Weighted clusters for the spin-1 bilinear-biquadratic model on the stacked triangular lattice, J = (1, 1), b = 0.8

Spins 1 sit on the infinite stacked triangular lattice (identical layers directly above each other). Its 3D cell has one site (A), and A(1,0,0) is A shifted by (1,0,0) cells. Each cell's four bonds form two symmetry classes:
class 1, J₁ = 1: A–A(1,0,0), A–A(0,1,0), A–A(1,−1,0) (in a layer, making sheets)
class 2, J₂ = 1: A–A(0,0,1) (between layers, making chains)
H = Σ J [Sᵢ·Sⱼ + b (Sᵢ·Sⱼ)²] counts each bond once, with b = 0.8 and ħ = 1. Bound the ground-state energy per site, e.

Bounds are rounded outwards (lower ones down, upper ones up). Gaps and percentages come from the printed numbers.

Let c₁, c₂ be the means of ⟨S·S⟩ over each class and q₁, q₂ those of ⟨(S·S)²⟩ over each class. Then e = 3c₁ + c₂ + 2.4 q₁ + 0.8 q₂. One bond has S·S = −2, −1, 1 at total spin 0, 1, 2, with levels 1.2, −0.2, 1.8. Term by term, e ≥ −4 × 0.2 = −0.8000.

Any state bounds e from above. These repeat a unit along the given cell vectors, perhaps with commuting or disjoint gates on top, so that interval arithmetic can evaluate them on the infinite lattice.
optimized unit | repeated by | e ≤
six unentangled spins | (2,−1,0) (1,1,0) (0,0,2) | 2.7736
one 9-site cluster | (2,−1,0) (1,−1,−2) (0,2,−1) | 2.6036
one 6-site cluster joined by two 3-site gates | (2,−1,0) (1,1,0) (0,0,2) | 2.4839

For Anderson's cluster bound, spread one cell's total couplings, 3 for c₁, 1 for c₂, 2.4 for q₁ and 0.8 for q₂, over the matching terms in a cluster, to make an operator W. Averaged over its symmetry copies, ⟨W⟩ = e in the ground state, so e ≥ λ for its lowest eigenvalue λ. The weights can be tuned, and other terms added with weights that cancel over equivalent places, since neither changes that average. These are six of 27 clusters tried with tuned weights, each the best trade-off of bound and simplicity in its size range, except V, picked as a weaker contrast:
I, a class-2 bond with two of its 14 neighbours: A, A(0,0,1), A(0,−1,0), A(−1,1,0)
II, a class-2 bond with three of its 14 neighbours: A, A(0,0,1), A(−1,0,0), A(0,−1,0), A(−1,1,0)
III, a class-2 bond with five of its 14 neighbours: A, A(0,0,1), A(−1,0,0), A(0,−1,0), A(−1,1,0), A(0,1,0), A(1,−1,0)
IV, A with seven of its eight neighbours: A, A(−1,0,0), A(0,−1,0), A(−1,1,0), A(0,1,0), A(1,−1,0), A(0,0,1), A(0,0,−1)
V, a class-2 bond with six of its 14 neighbours: A, A(0,0,1), A(−1,0,0), A(0,−1,0), A(−1,1,0), A(0,1,0), A(1,−1,0), A(1,0,0)
VI, A with its eight neighbours: A, A(0,0,1), A(0,0,−1), A(1,0,0), A(−1,0,0), A(0,1,0), A(0,−1,0), A(1,−1,0), A(−1,1,0)

The table has certified lower bounds on e, with the number of free weights in brackets. The gap is from a row's best bound to the best trial state's energy, relative to 1.7828, that state's depth below the infinite-temperature energy 64/15.
cluster | sites | bonds by class | equal weights | tuned weights | added pair terms | added four-site terms | gap | seconds
I | 4 | 2+1 | 0.2482 | none free | none free | none free | 125% | <0.1
II | 5 | 5+1 | 1.0192 | 1.0864 (4) | 1.1734 (6) | 1.2098 (7) | 71% | 0.1
III | 7 | 9+1 | 1.2327 | 1.6080 (8) | 1.6184 (16) | 1.6329 (47) | 48% | 1
IV | 8 | 9+2 | 1.4493 | 1.7975 (8) | 1.8071 (16) | 1.8227 (57) | 37% | 4
V | 8 | 12+1 | 1.3756 | 1.7399 (2) | none free | none free | 42% | 0.4
VI | 9 | 12+2 | 1.4219 | 1.9315 (2) | none free | not run | 31% | 1
On VI, tuned weights close 48% of the gap from 1.4219 and added pair terms none.

Number the sites of VI from 1 to 9. Each row's terms share its weight evenly.
for | terms | equal weight | mean in a ground state of that W | tuned weight
c₁ | 1–4, 1–5, 1–6, 1–7, 1–8, 1–9 | 1.5 | −0.001 | 2.95
c₁ | 4–6, 4–8, 5–7, 5–9, 6–9, 7–8 | 1.5 | −0.892 | 0.05
c₂ | 1–2, 1–3 | 1 | −0.998 | 1
q₁ | 1–4, 1–5, 1–6, 1–7, 1–8, 1–9 | 1.2 | 1.330 | 2.485
q₁ | 4–6, 4–8, 5–7, 5–9, 6–9, 7–8 | 1.2 | 1.136 | −0.085
q₂ | 1–2, 1–3 | 0.8 | 1.000 | 0.8
Equal weights let c₁ be −0.892 on 4–6 but −0.001 on the equivalent 1–4. Tuning gives these two terms the weights 0.0083 and 0.49, and both means become −0.579 in a mixture of the tuned W's lowest states. For total Sᶻ = 2, 3, 4, 5, 6, W's lowest levels are 1.9315, 1.9315, 1.9315, 1.9316, 1.9631, and no other sector goes below the least of them. With these rounded weights, interval Cholesky factorization proves W ≥ 1.9314, so e ≥ 1.9314. The table's 1.9315 comes from a separate certificate, with the weights tuned to seven decimals.

The best lower bound is the table's entry for VI with tuned weights, whose certificate isn't printed. So 1.9315 ≤ e ≤ 2.4839, which is 0.2897 to 0.8421 below the unentangled state's 2.7736. Diagonalizing 12 sites with periods (2,0,1) (2,−2,−1) (0,2,−1) gives an uncertified 2.0205.
uncertified mean | optimum of cluster VI | best trial state | difference × coefficient in e
c₁ | −0.5794 | −0.5239 | 0.1665
c₂ | −0.7156 | −0.7769 | −0.0613
q₁ | 1.3070 | 1.4165 | 0.2628
q₂ | 1.5608 | 1.7909 | 0.1841
The last column adds up to 0.5521, which differs from cluster VI's gap of 0.5524 owing to rounding.

Retuning cluster IV, without added terms, at other values of b gives these bounds, beside its uncertified means:
b | e ≥ | c₁ | c₂ | q₁ | q₂
0.2 | −1.7681 | −0.65 | −1.14 | 1.52 | 2.11
0.4 | −0.4853 | −0.65 | −0.99 | 1.42 | 1.90
0.6 | 0.6991 | −0.63 | −0.82 | 1.33 | 1.68
1 | 2.8318 | −0.51 | −0.35 | 1.17 | 1.21
1.2 | 3.6638 | −0.34 | −0.24 | 1.02 | 1.04
1.6 | 5.2922 | −0.31 | −0.26 | 1.01 | 1.02
Used as a trial state at another b, the original ground state has energy e + (3q₁ + q₂)(b − 0.8), which can't be below that row's bound. Since e ≤ 2.4839, b = 0.2 gives 3q₁ + q₂ ≤ (−1.7681 − 2.4839)/(−0.6) ≤ 7.087.